Partition function of an Ising antiferromagnet on a Möbius ladder of 4 rungs

Spins σ = ±1 on sites a to h have H = −ΣJσσ′ over 12 bonds.
J = −1: ab, ae, ah, bc, bf, cd, cg, de, dh, ef, fg, gh
Bound ln Z at kT = 1.

Bounds are rounded outwards (lower ones down, upper ones up), and the gaps between them come from the printed numbers.

As a trial state, keep only the tree ae, bc, bf, cg, de, dh, gh. Correlations multiply along it, with t = tanh(1) = 0.7616, so the other bonds' J⟨σσ⟩ are: ab via edhgc, −t⁶; ah via ed, t³; cd via gh, t³; ef via dhgcb, −t⁶; fg via bc, t³. Gibbs–Bogoliubov adds (3t³ − 2t⁶)/T to 8 ln 2 + 7 ln cosh(1), so ln Z ≥ 9.516. Retuning the tree's correlations gives 9.686, with cg moving most, to −0.93.

If a random tree contains each bond with probability ρ, then H is the mean of tree models with couplings J/ρ, and convexity bounds ln Z from above. With the two trees
ab, ae, ah, bf, cg, dh, gh
ab, ah, bc, cd, de, ef, fg
equally likely, ln Z ≤ 8 ln 2 + 2 ln cosh(1) + 5 ln cosh(2) ≤ 13.038. Over all 392 spanning trees, ρ is the effective resistance: 4/7 on ae, bf, cg, dh; 33/56 on ab, ah, bc, cd, de, ef, fg, gh. That gives 12.917.

Any n sites can hold Σρ ≤ n − 1, and within that limit the best ρ evens out |J|/ρ. The densest part is the whole graph, with Σ|J| = 12 for seven tree bonds. So ln Z ≤ 8 ln 2 + 7 ln cosh(12/7) ≤ 12.917, whatever the signs.

Splitting Z by the relative signs of some spins merges them into one, which feels the sum of their fields. Each line bounds one branch's ln Z with its own best ρ, after any constant ΣJσσ′/T among the merged spins.
a = d: field −b − c − 2e − 2h; 7 ln 2 + 6 ln cosh(2) ≤ 12.8021
a = −d: field −b + c; 7 ln 2 + 4 ln cosh(3/2) + 2 ln cosh(1) ≤ 9.1414
a = d = b: field −2c − 2e − f − 2h; −1 + 6 ln 2 + 5 ln cosh(11/5) ≤ 10.755
a = d = −b: field −2e + f − 2h; 1 + 6 ln 2 + 4 ln cosh(2) + ln cosh(1) ≤ 10.893
a = −d = b: field −f; −1 + 6 ln 2 + 5 ln cosh(1) ≤ 5.328
a = −d = −b: field 2c + f; 1 + 6 ln 2 + ln cosh(2) + 2 ln cosh(3/2) + 2 ln cosh(1) ≤ 9.063
a = d = b = g: field −3c − 2e − 2f − 3h; −1 + 5 ln 2 + 2 ln cosh(3) + 2 ln cosh(5/2) ≤ 10.712
a = d = b = −g: field −c − 2e − h; −1 + 5 ln 2 + ln cosh(2) + 3 ln cosh(1) ≤ 5.093
a = d = −b = g: field −c − 2e − 3h; 1 + 5 ln 2 + ln cosh(3) + ln cosh(2) + 2 ln cosh(1) ≤ 8.968
a = d = −b = −g: field c − 2e + 2f − h; 1 + 5 ln 2 + 2 ln cosh(5/2) + 2 ln cosh(1) ≤ 8.961
a = −d = b = g: field −c − 2f − h; −1 + 5 ln 2 + ln cosh(2) + 3 ln cosh(1) ≤ 5.093
a = −d = b = −g: field c + h; −1 + 5 ln 2 + 3 ln cosh(1) ≤ 3.768
a = −d = −b = g: field c − h; 1 + 5 ln 2 + 3 ln cosh(1) ≤ 5.768
a = −d = −b = −g: field 3c + 2f + h; 1 + 5 ln 2 + ln cosh(3) + ln cosh(2) + 2 ln cosh(1) ≤ 8.968
The table sums Z over these branches and those of further splits, giving each its own retuned tree for the lower bound. The spins are picked greedily for the upper bound, in an untimed search. Gaps are relative to ln Z − 8 ln 2, which by enumeration is 4.820.
spins merged | ln Z ≥ | ln Z ≤ | gap | time
ad | 10.033 | 12.828 | 58% | 0.05 s
adb | 10.303 | 11.604 | 27% | 0.08 s
adbg | 10.358 | 11.143 | 16% | 0.04 s
adbge | 10.364 | 10.365 | 0.021% | 0.02 s

Of four rings of 4 bonds, none is frustrated; of eight rings of 5 bonds, all are frustrated. Enumeration gives the levels −8 (×8), −6 (×16), −4 (×18), −2 (×48), … and ln Z = 10.365. Bethe's choice ρ = 1 gives 10.751, which the bounds already show to be too high. At other temperatures, without branching, ln Z is bounded as follows.
T | tree ≥ | exact | reweighted ≤
4 | 5.77 | 5.92 | 6.17
2 | 6.58 | 7.02 | 7.86
1/2 | 17.40 | 18.12 | 24.71
1/4 | 33.38 | 34.08 | 48.70